Density-matrix bounds for thiourea (CH₄N₂S) as its C–N bonds stretch, (8e, 8o)

The model geometry is C2, with these bond lengths in Å: each C–N 1.36; C–S 1.66; N1–H1, N2–H3 1.01; N1–H2, N2–H4 1.01. Angles: N2–C–N1 115°, H1–N1–C 116°, H2–N1–C 122°. Dihedrals: N2–C–N1–H1 174°, H2–N1–C–N2 19°, S–C–N1–H1 −6°. From there C–N1 and C–N2 are set to r = 1.2, 1.36, 1.6, 2, 2.3, 2.7 and 3.4 Å, the pieces moving rigidly. At each point H is the Coulomb Hamiltonian of 8 electrons in the 8 natural orbitals of a ¹A CASSCF/6-31G solution, with 16 inner orbitals (9 a, 7 b) kept full. This finite model is defined by its integrals in double precision, and its lower bounds say nothing about the continuum.

Orbitals at 1.36 Å (C2 labels; main atomic weights):
1 (a): σ(C–N); N 2p 49%, C 2s 29%
2 (b): σ(C–N); N 2p 47%, C 2p 41%
3 (a): σ(C–S); S 3p 47%, C 2p 33%
4 (b): π(C–N, C–S); S 3p 40%, C 2p 39%
5 (b): π*(C–N, C–S); C 2p 57%, N 2p 20%
6 (a): σ*(C–S); S 3p 47%, C 2s 20%
7 (a): σ*(C–N); N 2p 29%, C 2s 28%, C 2p 24%
8 (b): σ*(C–N); C 2p 49%, N 2p 26%

E(r) is H's lowest singlet eigenvalue, in millihartree (mEh) from −546.531 hartree. The correlation energy will mean its depth below the restricted Hartree–Fock solution of H that is reached from Φ, the closed-shell determinant of these orbitals with most weight in that state. How do the lower bounds hold up along this path, and do MP2 or coupled cluster fall below them?

Energy bounds are rounded outwards (lower ones down, upper ones up), and MP2, CCSD and CCSD(T) energies towards E. The bounds' gaps, and the percentages that follow, come from the printed numbers.

⟨H⟩ is linear in the one- and two-electron density matrices (the moments), so its minimum under conditions that every state obeys is a lower bound, here certified in interval arithmetic. The minimizing moments are called the optimum. With annihilators a, occupations n = a†a and their total N, ⟨B†B⟩ ≥ 0 for any linear combination B of monomials aa (D), a†a† (Q) or a†a (G). For aaa (T1) or a†aa (T2), the three-electron terms cancel in ⟨B†B + BB†⟩ ≥ 0. The moments are spin-invariant, and obey the sum rules ⟨X(N − 8)⟩ = ⟨XS_z⟩ = 0 for X = 1 or a†a.

Full CI gives the trial state Ψ (¹A), which is numerically exact, so the gaps below are the lower bounds' own slack.
r | natural occupations | weight of Φ | correlation energy | E ≤
1.2 Å | 1.99 1.99 1.98 1.98 0.02 0.02 0.01 0.01 | 0.97 | 70.7 | −6.871
1.36 Å | 1.98 1.98 1.97 1.97 0.03 0.02 0.02 0.02 | 0.96 | 85.5 | −86.211
1.6 Å | 1.97 1.96 1.96 1.94 0.07 0.04 0.03 0.03 | 0.92 | 116 | −34.198
2 Å | 1.97 1.90 1.89 1.87 0.15 0.11 0.09 0.03 | 0.82 | 169 | 121.966
2.3 Å | 1.97 1.90 1.83 1.44 0.57 0.15 0.10 0.04 | 0.61 | 237 | 195.01
2.7 Å | 1.97 1.94 1.93 1.01 0.99 0.09 0.04 0.04 | 0.46 | 352 | 172.961
3.4 Å | 1.97 1.94 1.92 1.00 1.00 0.09 0.04 0.04 | 0.46 | 371 | 162.994

Lower bounds, with each gap as a share of the correlation energy:
r | DQ | DQG | DQG+T1 | DQG+T1+T2
1.2 Å | −366 (508%) | −16.31 (13%) | −9.28 (3.4%) | −7.047 (0.25%)
1.36 Å | −535 (525%) | −99.17 (15%) | −89.49 (3.8%) | −86.542 (0.39%)
1.6 Å | −611 (497%) | −55.2 (18%) | −39.62 (4.7%) | −34.906 (0.61%)
2 Å | −903 (606%) | 91.6 (18%) | 111.90 (6.0%) | 120.275 (1.0%)
2.3 Å | −1013 (510%) | 159.7 (15%) | 180.58 (6.1%) | 192.55 (1.0%)
2.7 Å | −1121 (368%) | 159.22 (3.9%) | 168.24 (1.3%) | 172.405 (0.16%)
3.4 Å | −1149 (354%) | 150.81 (3.3%) | 158.88 (1.1%) | 162.547 (0.12%)
mean seconds | 0.1 | 0.2 | 0.6 | 4.5

Next is the DQG optimum, uncertified. An eigenvalue is the least value of a condition's mean square over B with coefficients of norm 1 (– if above −10⁻⁵).
r | DQG gap | largest difference from Ψ's occupations | T1 eigenvalue | T2 eigenvalue | gap closed by T1
1.2 Å | 9.439 | 0.0034 | −0.0045 | −0.0073 | 74%
1.36 Å | 12.959 | 0.0060 | −0.0073 | −0.011 | 75%
1.6 Å | 21.002 | 0.013 | −0.014 | −0.021 | 74%
2 Å | 30.366 | 0.022 | −0.025 | −0.036 | 67%
2.3 Å | 35.31 | 0.036 | −0.033 | −0.048 | 59%
2.7 Å | 13.741 | 0.066 | −0.025 | −0.038 | 66%
3.4 Å | 12.184 | 0.062 | −0.025 | −0.038 | 66%

At 1.36 Å, Ψ has the leading weights |22220000⟩ 0.957, |22111100⟩ 0.0079, |22020200⟩ 0.0062 (digits are occupations of that point's natural orbitals, in order). The DQG optimum violates T2, for example on orbitals 3 [σ(C–S)], 4 [π(C–N, C–S)], 5 [π*(C–N, C–S)] and 6 [σ*(C–S)]. Take B₁ = a†₃↓a₄↑a₃↑ and B₂ = a†₅↓a₆↑a₃↑ (braces are anticommutators).
rounded mean of | Ψ | DQG
{B₁†, B₁} = n₃↑(1−n₃↓)n₄↑ + (1−n₃↑)n₃↓(1−n₄↑) = n₃↓ − n₃↑n₃↓ + n₃↑n₄↑ − n₃↓n₄↑ | 0.0042 | 0.0030
{B₂†, B₂} = n₃↑(1−n₅↓)n₆↑ + (1−n₃↑)n₅↓(1−n₆↑) | 0.0013 | −0.0001
{B₁†, B₂} = [n₃↑ + (1−n₃↑)]a†₄↑a†₅↓a₆↑a₃↓ = a†₄↑a†₅↓a₆↑a₃↓ | −0.0011 | −0.0025
The last column's −0.0001 for B₂ is already impossible, and the cross term makes it worse. For B = B₁ + B₂, ⟨B†B + BB†⟩ = 0.0030 − 0.0001 − 2×0.0025 = −0.0021, against 0.0033 in Ψ. Alone, this 2×2 block gives E ≥ −99.10, closing 0.5% of the gap.

That optimum also violates T1, for example on orbitals 1 [σ(C–N)], 4 [π(C–N, C–S)], 5 [π*(C–N, C–S)] and 7, 8 [σ*(C–N)]. Take B₁ = a₈↓a₇↑a₄↑ and B₂ = a₈↓a₅↑a₁↑.
rounded mean of | Ψ | DQG
{B₁†, B₁} = n₄↑n₇↑n₈↓ + (1−n₄↑)(1−n₇↑)(1−n₈↓) = 1 − n₄↑ − n₇↑ − n₈↓ + n₄↑n₇↑ + n₄↑n₈↓ + n₇↑n₈↓ | 0.0140 | 0.0173
{B₂†, B₂} = n₁↑n₅↑n₈↓ + (1−n₁↑)(1−n₅↑)(1−n₈↓) | 0.0060 | 0.0014
{B₁†, B₂} = [n₈↓ + (1−n₈↓)]a†₄↑a†₇↑a₅↑a₁↑ = a†₄↑a†₇↑a₅↑a₁↑ | −0.0064 | −0.0074
In the last column the cross term's size exceeds the Cauchy–Schwarz limit √(0.0173×0.0014) = 0.0049. For B = B₁ + 2B₂, ⟨B†B + BB†⟩ = 0.0173 + 4×0.0014 − 4×0.0074 = −0.0067, against 0.0124 in Ψ. Alone, this 2×2 block gives E ≥ −99.11, closing 0.5% of the gap.

At 2.3 Å, where the DQG gap is largest in mEh, Ψ has the leading weights |22220000⟩ 0.606, |22202000⟩ 0.198, |22111100⟩ 0.083. The DQG optimum violates T1, for example on orbitals 3, 4 [σ(C–N)] and 5 [σ*(C–N)]. Take B₁ = a₄↓a₄↑a₃↑ and B₂ = a₅↓a₅↑a₃↑.
rounded mean of | Ψ | DQG
{B₁†, B₁} = n₃↑n₄↑n₄↓ + (1−n₃↑)(1−n₄↑)(1−n₄↓) = 1 − n₃↑ − n₄↑ − n₄↓ + n₃↑n₄↑ + n₃↑n₄↓ + n₄↑n₄↓ | 0.657 | 0.661
{B₂†, B₂} = n₃↑n₅↑n₅↓ + (1−n₃↑)(1−n₅↑)(1−n₅↓) | 0.219 | 0.184
{B₁†, B₂} = [n₃↑ + (1−n₃↑)]a†₄↑a†₄↓a₅↓a₅↑ = a†₄↑a†₄↓a₅↓a₅↑ | −0.374 | −0.358
In the last column the cross term's size exceeds the Cauchy–Schwarz limit √(0.661×0.184) = 0.349. For B = B₁ + 2B₂, ⟨B†B + BB†⟩ = 0.661 + 4×0.184 − 4×0.358 = −0.035, against 0.037 in Ψ. Alone, this 2×2 block gives E ≥ 159.9, closing 0.6% of the gap.

That optimum also violates T2, for example on orbitals 2 [π(C–S)] and 3, 4 [σ(C–N)]. Take B₁ = a†₄↓a₃↑a₂↑ and B₂ = a†₃↓a₄↑a₂↑.
rounded mean of | Ψ | DQG
{B₁†, B₁} = n₂↑n₃↑(1−n₄↓) + (1−n₂↑)(1−n₃↑)n₄↓ = n₄↓ + n₂↑n₃↑ − n₂↑n₄↓ − n₃↑n₄↓ | 0.214 | 0.215
{B₂†, B₂} = n₂↑(1−n₃↓)n₄↑ + (1−n₂↑)n₃↓(1−n₄↑) | 0.031 | 0.009
{B₁†, B₂} = −[n₂↑ + (1−n₂↑)]a†₃↑a†₃↓a₄↓a₄↑ = −a†₃↑a†₃↓a₄↓a₄↑ | −0.042 | −0.068
In the last column the cross term's size exceeds the Cauchy–Schwarz limit √(0.215×0.009) = 0.044. For B = B₁ + 3B₂, ⟨B†B + BB†⟩ = 0.215 + 9×0.009 − 6×0.068 = −0.112, against 0.241 in Ψ. Alone, this 2×2 block gains next to nothing.

At 3.4 Å, Ψ has the leading weights |22220000⟩ 0.460, |22202000⟩ 0.460, |22020200⟩ 0.013. The DQG optimum violates T1, for example on orbitals 3 [π(C–S)] and 6, 8 [π*(C–S)]. Take B₁ = a₈↑a₆↓a₃↑ and B₂ = a₈↓a₆↑a₃↑.
rounded mean of | Ψ | DQG
{B₁†, B₁} = n₃↑n₆↓n₈↑ + (1−n₃↑)(1−n₆↓)(1−n₈↑) = 1 − n₃↑ − n₆↓ − n₈↑ + n₃↑n₆↓ + n₃↑n₈↑ + n₆↓n₈↑ | 0.009 | −0.001
{B₂†, B₂} = n₃↑n₆↑n₈↓ + (1−n₃↑)(1−n₆↑)(1−n₈↓) | 0.001 | −0.002
{B₁†, B₂} = [n₃↑ + (1−n₃↑)]a†₆↓a†₈↑a₈↓a₆↑ = a†₆↓a†₈↑a₈↓a₆↑ | 0.000 | 0.009
The last column's −0.002 for B₂ is already impossible, and the cross term makes it worse. For B = B₁ − B₂, ⟨B†B + BB†⟩ = −0.001 − 0.002 − 2×0.009 = −0.021, against 0.010 in Ψ. Alone, this 2×2 block, the better of two tried, gives E ≥ 151.05, closing 2.0% of the gap.

MP2, CCSD (iterated from the CISD amplitudes) and CCSD(T) are floating-point values for the same H, on the restricted Hartree–Fock solution that Φ relaxes to. A value below a lower bound is marked with the first rung that shows it. A ? means that the printed bounds do not decide. Unmarked values lie above E.
r | HOMO–LUMO gap (hartree) | MP2 | CCSD | CCSD(T)
1.2 Å | 0.95 | 3.3 | −6.30 | −6.746
1.36 Å | 0.75 | −73.3 | −85.18 | −85.97
1.6 Å | 0.57 | −11.2 | −31.9 | −33.57
2 Å | 0.50 | 167.5 | 127.2 | 123.33
2.3 Å | 0.29 | 284.4 | 205.0 | 194.20 ?
2.7 Å | 0.12 | 171.19 < DQG+T1+T2 | 176.5 | 172.10 < DQG+T1+T2
3.4 Å | 0.09 | 18.1 < DQG | 165.8 | 163.67
MP2 is below this H's exact energy at 2.7 Å and 3.4 Å, at 3.4 Å by at least 162.547 − 18.1 = 144.447 mEh (39% of the correlation energy). CCSD(T) is below this H's exact energy at 2.7 Å, by at least 172.405 − 172.10 = 0.305 mEh (0.087% of the correlation energy).

One point's lower bound and another's upper bound enclose E(3.4 Å) − E(1.36 Å), which the trial energies put at 249.205.
conditions | at least | at most | width over that
DQG | 150.81 − (−86.211) = 237.021 | 162.994 − (−99.17) = 262.164 | 10%
DQG+T1 | 158.88 − (−86.211) = 245.091 | 162.994 − (−89.49) = 252.484 | 3.0%
DQG+T1+T2 | 162.547 − (−86.211) = 248.758 | 162.994 − (−86.542) = 249.536 | 0.31%
DQG proves that 1.36 Å is the lowest of these points in this orbital space, whereas DQ cannot rule out 1.2 Å, 1.6 Å, 2 Å, 2.3 Å, 2.7 Å or 3.4 Å.